Four charged spinless bosons on a sphere around a monopole

Four charged spinless bosons move on a continuous sphere of radius R = 1 bohr, pierced evenly by one flux quantum (all Landau levels, no Zeeman term). In units of R and ħ²/mR², and with kinetic momenta π, H = Σ½πᵢ² + ΣV over six pairs, with V = 1/r along the chord r. E is the lowest level with L = 2.

Bounds are rounded outwards (lower ones down, upper ones up). Gaps come from the printed numbers.

Shells l = 1/2, 3/2, 5/2, 7/2, … have energies 0.25, 1.75, 4.25, 7.75, … This symmetry first occurs in the configuration (1/2)⁴, and has 1, 1, 2, 1, 2, 3, 1, … multiplets at kinetic energies 1, 2.5, 4, 5, 5.5, 6.5, 7, … So r ≤ 2 gives E ≥ 1 + 6 × 0.5 = 4.

In Legendre polynomials 1/r = ΣPₖ and r = 4/3 − (4/5)P₁ − (4/21)P₂ − … By exchange symmetry and angular momentum J, that state and the first of some other symmetries have these numbers of pairs.
pair | J | ⟨1/r⟩ = ⟨P₀⟩ + ⟨P₁⟩ + … | ⟨r⟩ | L = 2 | L = 1 | L = 3 | L = 0
(1/2)², symmetric | 1 | 1 + 1/9 = 10/9 | 56/45 | 6 | 3 | 3 | 3
(1/2)(3/2), symmetric | 1 | 1 − 2/9 + 1/5 = 44/45 | 464/315 | 0 | 5/2 | 0 | 3
(1/2)(3/2), symmetric | 2 | 1 + 2/5 + 1/25 = 36/25 | 176/175 | 0 | 1/2 | 3 | 0
For L = 2, first order is 1 + 1 × (6.6667), so E ≤ 7.667. Bazley's V ≥ Π(ΠV⁻¹Π)⁻¹Π, with Π projecting on this configuration, puts 1/⟨r⟩ for ⟨1/r⟩, giving 1 + 1 × (4.8214) ≈ 5.821, but the untouched levels start at 2.5, so only that much is proved.

Projecting V + c on all products under a kinetic cut leaves the others above cut − 6c. For example 1/(V + 3.3) ≈ 0.239 − 0.0402P₁ − 0.0286P₂ − 0.0216P₃ − … Against Rayleigh–Ritz there, relative to the Coulomb shift 5.62:
cut | multiplets | c | lower | upper | gap | time
5 | 4 | 0 | 5.000 | 6.876 | 33% | 10 ms
7 | 10 | 0 | 6.276 | 6.717 | 7.8% | 30 ms
10 | 21 | 0.5 | 6.387 | 6.669 | 5.0% | 60 ms
14 | 43 | 1.2 | 6.442 | 6.642 | 3.6% | 0.14 s
20 | 100 | 2.2 | 6.482 | 6.625 | 2.5% | 0.48 s
26.5 | 212 | 3.3 | 6.509 | 6.615 | 1.9% | 4.5 s (with set-up for all rows)
At the last cut c = 0 would give 6.462. Altogether 6.509 ≤ E ≤ 6.615. In the trial state's main configurations, the projected (and trial) state has weight 0.767 (0.742) in (1/2)⁴, 0.191 (0.205) in (1/2)³(3/2), 0.017 (0.018) in (1/2)²(3/2)², 0.008 (0.010) in (1/2)(3/2)³ and 0.006 (0.009) in (1/2)²(3/2)(5/2), and its pairs average P₁ ≈ −0.102 (−0.111), P₂ ≈ −0.030 (−0.035) and P₃ ≈ −0.009 (−0.011).

The same method encloses those other symmetries' lowest levels.
symmetry | first in | first order | lowest level | against E
L = 1 | (1/2)³(3/2) | 2.5 + 1 × (3.3333 + 2.4444 + 0.7200) ≈ 8.998 | [8.14, 8.36] | 1.525 to 1.851 above
L = 3 | (1/2)³(3/2) | 2.5 + 1 × (3.3333 + 4.3200) ≈ 10.153 | [8.66, 8.86] | 2.045 to 2.351 above
L = 0 | (1/2)³(3/2) | 2.5 + 1 × (3.3333 + 2.9333) ≈ 8.767 | [8.04, 8.28] | 1.425 to 1.771 above